Building a superpotential for the Gaussian-screened Coulomb potential, one function at a time

In the continuum in three dimensions, H = −½∇² + V(r) in atomic units, with V(r) = −e^(−0.25r²)/r. Bound the lowest level E with ℓ = 0 by factorizing H. Errors are relative to the binding energy.

Bounds are rounded outwards (lower ones down, upper ones up). Errors come from the printed numbers, unless stated otherwise.

For ℓ = 0 and any φ(r), let A = d/dr − 1/r + φ. On reduced radial functions H = ½A†A + L, where L = V + ½(φ′ + 2φ/r − φ²), so E ≥ inf L (Barta), as A†A ≥ 0. If the solution of Au = 0 has a finite norm and energy, it gives the upper bound ⟨L⟩. Maximizing inf L is a convex problem. Of 27 candidate terms, each step adds the one that does best and can be rounded and proved in interval arithmetic, with near ties going to the shorter formula. A few of the others, picked by rank, are compared with it, using unrounded and uncertified optima. The tables give each step's bounds, L at a few radii, and the time to round and prove the lower bound. Errors are measured from the middle of the node count's interval.

1. Alone, 1/(5 + r) leaves an error of 51%. Using e^(−0.2r) instead would make it 1.1 times as large, and using a constant instead would make it 1.9 times as large. With φ = 7/(5 + r), L = 7/(r(5 + r)) − 28/(5 + r)² − e^(−0.25r²)/r ≥ −0.394, tightest at r ≈ 0.90. Here u = r (5 + r)⁻⁷.
2. Adding r/(4 + r²) removes 88% of the error. That gain would be 94% as large with e^(−0.5r), 83% with r e^(−0.25r²) and under 1% with 1/r. With φ = 5.01/(5 + r) + 1.3r/(4 + r²), L = 5.01/(r(5 + r)) + 1.95/(4 + r²) − 15.05505/(5 + r)² − 6.513r/((5 + r)(4 + r²)) − 2.145r²/(4 + r²)² − e^(−0.25r²)/r ≥ −0.278, tightest at r ≈ 0.12 and 1.2. Here u = r (4 + r²)^(−0.65) (5 + r)^(−5.01).
3. Adding r e^(−0.04r²) removes 90% of the error. That gain would be 99.7% as large with r/(25 + r²), 90% with a constant and 1.7% with 1/r. With φ = 5.07/(5 + r) + 0.85r/(4 + r²) + 0.09407r e^(−0.04r²), φ′ = −5.07/(5 + r)² − 0.85(2 + r)(r − 2)/(4 + r²)² + 0.0037628(25 − 2r²)e^(−0.04r²) and L ≥ −0.2632, tightest at r ≈ 0.41, 1.4 and 3.1.
4. Adding r/(0.25 + r²) removes 42% of the error. That gain would be 67% as large with r e^(−4r²). With φ = 5.006/(5 + r) + 0.85r/(4 + r²) + 0.0962r e^(−0.04r²) + 0.00863r/(0.25 + r²), φ′ = −5.006/(5 + r)² − 0.85(2 + r)(r − 2)/(4 + r²)² + 0.003848(25 − 2r²)e^(−0.04r²) − 0.03452(1 + 2r)(2r − 1)/(1 + 4r²)² and L ≥ −0.26247, tightest at r ≈ 0.45, 1.2 and 3.2.

A validated node count gives −0.2614757 < E < −0.2614756.
step | lower | error | upper | error | L(0.2) | L(0.61) | L(1.2) | L(2.2) | L(5) | time
1 | −0.394 | 51% | −0.2519 | 3.7% | 0.745 | −0.338 | −0.369 | −0.234 | −0.140 | 9 ms
2 | −0.278 | 6.3% | −0.2598 | 0.64% | −0.274 | −0.266 | −0.277 | −0.247 | −0.160 | 40 ms
3 | −0.2632 | 0.66% | −0.261379 | 0.037% | −0.2513 | −0.2620 | −0.2628 | −0.2615 | −0.2300 | 70 ms
4 | −0.26247 | 0.38% | −0.261376 | 0.038% | −0.26177 | −0.26225 | −0.26242 | −0.26026 | −0.2297 | 0.1 s

Refitting without one term multiplies the final unrounded error by ∞ (1/(5 + r)), 35 (r/(4 + r²)), 16 (r e^(−0.04r²)) and 1.7 (r/(0.25 + r²)). At step 4 the dual optimum (uncertified), the lowest-energy distribution that these terms can't rule out, puts probabilities 0.014, 0.169, 0.648 and 0.169 at r ≈ 0.128, 0.431, 1.23 and 3.20. Its ⟨r⟩ ≈ 1.41 and ⟨V⟩ ≈ −0.848 compare with the true 1.39 and −0.854.